Handy–Bessis bounds for a linear rotor in the potential −2 cos²θ − 30 cos⁶θ, with M = 3

A linear rigid rotor at an angle θ to a field has H = J² + V, with V = −2 cos²θ − 30 cos⁶θ, in units of its rotational constant. Its angular momentum about the field is M = 3, and J is not truncated. Bound the lowest level of this sector, E₀.

Bounds, including derived ones, are rounded outwards (lower ones down, upper ones up). Widths and widening factors come from the printed numbers, and keep two significant digits.

Let z = cos θ, with a prime for d/dz. The lowest state has no node, so μₜ = ∫zᵗ Gψ dz, with G = (1 − z²)^(3/2), are the moments of a positive measure. For a test function Gh, (H − E)Gh = GR with
  R = (z² − 1)h″ + 8zh′ + (−30z⁶ − 2z² + 12 − E)h.
At E = E₀, ∫GRψ dz = 0. Taking h = zᵗ for even t gives
  −30μₜ₊₆ − 2μₜ₊₂ + [(t + 3)(t + 4) − E]μₜ − t(t − 1)μₜ₋₂ = 0
With μ₀ = 1, in terms of E, μ₂ and μ₄,
  μ₆ = (12 − E − 2μ₂)/30
  μ₈ = (−2 + 30μ₂ − Eμ₂ − 2μ₄)/30
  μ₁₀ = (−12 + E − 178μ₂ + 840μ₄ − 15Eμ₄)/450
  μ₁₂ = (1084 − 102E + E² − 240μ₂ + 4Eμ₂ − 896μ₄)/900
  μ₁₄ = (−14016 + 868E + 61436μ₂ − 2430Eμ₂ + 15E²μ₂ − 5640μ₄ + 60Eμ₄)/13500

Their Hankel matrix must be positive, also when weighted by 1 − z². For instance,
  μ₂μ₆ − μ₄² = (12μ₂ − Eμ₂ − 2μ₂² − 30μ₄²)/30 ≥ 0
  μ₄μ₈ − μ₆² = (−144 + 24E − E² + 48μ₂ − 4Eμ₂ − 60μ₄ − 4μ₂² + 900μ₂μ₄ − 30Eμ₂μ₄ − 60μ₄²)/900 ≥ 0
Where that fails, some h has R > 0, which the integral above forbids at E₀. At E = 10.8,
  h = z⁶ + 0.24z² + 0.42
  h′ = 6z⁵ + 0.48z
  h″ = 30z⁴ + 0.48
  R = −30z¹² − 9.2z⁸ + 66.6z⁶ − 30.48z⁴ + 3.768z² + 0.024
R is positive for −1 < z < 1, with minimum 0.024 at z = 0. As h > 0 too, the local energy E + R/h exceeds E, and E₀ > 10.8 (Barta).
At E = 11.23,
  h = z⁸ + 0.5z⁴ + 0.31z² + 0.9
  h′ = 8z⁷ + 2z³ + 0.62z
  h″ = 56z⁶ + 6z² + 0.62
  R = −30z¹⁴ − 17z¹⁰ + 111.47z⁸ − 84z⁶ + 21.765z⁴ − 1.9813z² + 0.073
R is positive for −1 < z < 1, with minimum 0.0072 at z ≈ ±0.603. Also h > 0, so E₀ > 11.23.
At E = 12.3,
  h = −1
  h′ = 0
  h″ = 0
  R = 30z⁶ + 2z² + 0.3
R is positive for −1 < z < 1, term by term. Here h < 0, so the local energy E + R/h is below E, and E₀ < 12.3.
At E = 11.37,
  h = −z⁶ − 0.4z⁴ − 0.5z² − 1.47
  h′ = −6z⁵ − 1.6z³ − z
  h″ = −30z⁴ − 4.8z² − 1
  R = 30z¹² + 12z¹⁰ + 17z⁸ − 33.73z⁶ + 13.148z⁴ − 1.575z² + 0.0739
R is positive for −1 < z < 1, with minimum 0.015 at z ≈ ±0.296. Here h < 0, so the local energy E + R/h is below E, and E₀ < 11.37.
The table has the best bounds found as more moments are used, each with an exactly checked h. Diagonalization guides the search for E. The interval's width is relative to the first excitation energy in this sector, E₁ − E₀ ≈ 6.28.

moments up to | largest parity block | E₀ | width | seconds
z⁶ | 2 | [−20.1, 12.1] | 5.1 | 0.07
z⁸ | 3 | [−5.8, 11.74] | 2.8 | 0.06
z¹⁰ | 3 | [7.4, 11.51] | 0.65 | 0.07
z¹² | 4 | [10.91, 11.349] | 0.070 | 0.06
z¹⁴ | 4 | [11.24, 11.316] | 0.012 | 0.07
z¹⁶ | 5 | [11.295, 11.3061] | 0.0018 | 0.07
z²⁰ | 6 | [11.30329, 11.30354] | 4.0×10⁻⁵ | 0.09
z²⁴ | 7 | [11.3034610, 11.3034650] | 6.4×10⁻⁷ | 0.1
z²⁸ | 8 | [11.30346362, 11.30346368] | 9.6×10⁻⁹ | 0.1

With moments up to z¹²: leaving out the matrix weighted by 1 − z² widens the interval to [−293.5, 11.349], by a factor of 690.

E₀ is concave in the coefficient of z² in V, with slope ⟨z²⟩. The same method gives E₀ ≥ 11.2203836 at −2.6 and E₀ ≥ 11.3852588 at −1.4. The chords to E₀ ≤ 11.30346368 at −2 put ⟨z²⟩ in [0.1363, 0.1385], and diagonalization gives 0.1374.

Perturbation theory about the free rotor multiplies its lowest state by 1 + h₁ + h₂ + …, with
  h₁ = (736z² + 675z⁴ + 990z⁶)/2574
  h₂ = (14726011904z² + 26504381952z⁴ + 34316149824z⁶ + 46035463617z⁸ + 27727617060z¹⁰ + 16398053100z¹²)/324025529256
Its partial sums, of the terms as rounded, compare with the best bounds on E₀ as follows.

order | energy term | sum | (sum − nearer bound)/(E₁ − E₀)
0 and 1 | 14708/1287 ≈ 11.428127 | 11.428127 | 0.020
2 | ≈ −0.090894 | 11.337233 | 0.0054
3 | ≈ −0.023961 | 11.313272 | 0.0016
4 | ≈ −0.006939 | 11.306333 | 4.6×10⁻⁴
5 | ≈ −0.002042 | 11.304291 | 1.3×10⁻⁴
6 | ≈ −0.000595 | 11.303696 | 3.7×10⁻⁵

Let E* be the lowest level for M = 4. With test functions (1 − z²)² h,
  R = (z² − 1)h″ + 10zh′ + (−30z⁶ − 2z² + 20 − E)h
  −30μₜ₊₆ − 2μₜ₊₂ + [(t + 4)(t + 5) − E]μₜ − t(t − 1)μₜ₋₂ = 0
  μ₆ = (20 − E − 2μ₂)/30
  μ₈ = (−2 + 42μ₂ − Eμ₂ − 2μ₄)/30
  μ₁₀ = (−20 + E − 178μ₂ + 1080μ₄ − 15Eμ₄)/450
At E = 19.4,
  h = z⁶ + 0.23z² + 0.8
  h′ = 6z⁵ + 0.46z
  h″ = 30z⁴ + 0.46
  R = −30z¹² − 8.9z⁸ + 66.6z⁶ − 30.46z⁴ + 3.598z² + 0.02
R is positive for −1 < z < 1, with minimum 0.014 at z ≈ ±0.496. Also h > 0, so E* > 19.4.
At E = 19.9,
  h = −z² − 10
  h′ = −2z
  h″ = −2
  R = 30z⁸ + 300z⁶ + 2z⁴ − 2.1z² + 1
R is positive for −1 < z < 1, with minimum 0.94 at z ≈ ±0.214. Here h < 0, so the local energy E + R/h is below E, and E* < 19.9.
Moments up to z²⁸ put E* in [19.56588064, 19.56588065], and E* − E₀ in [8.26241696, 8.26241703].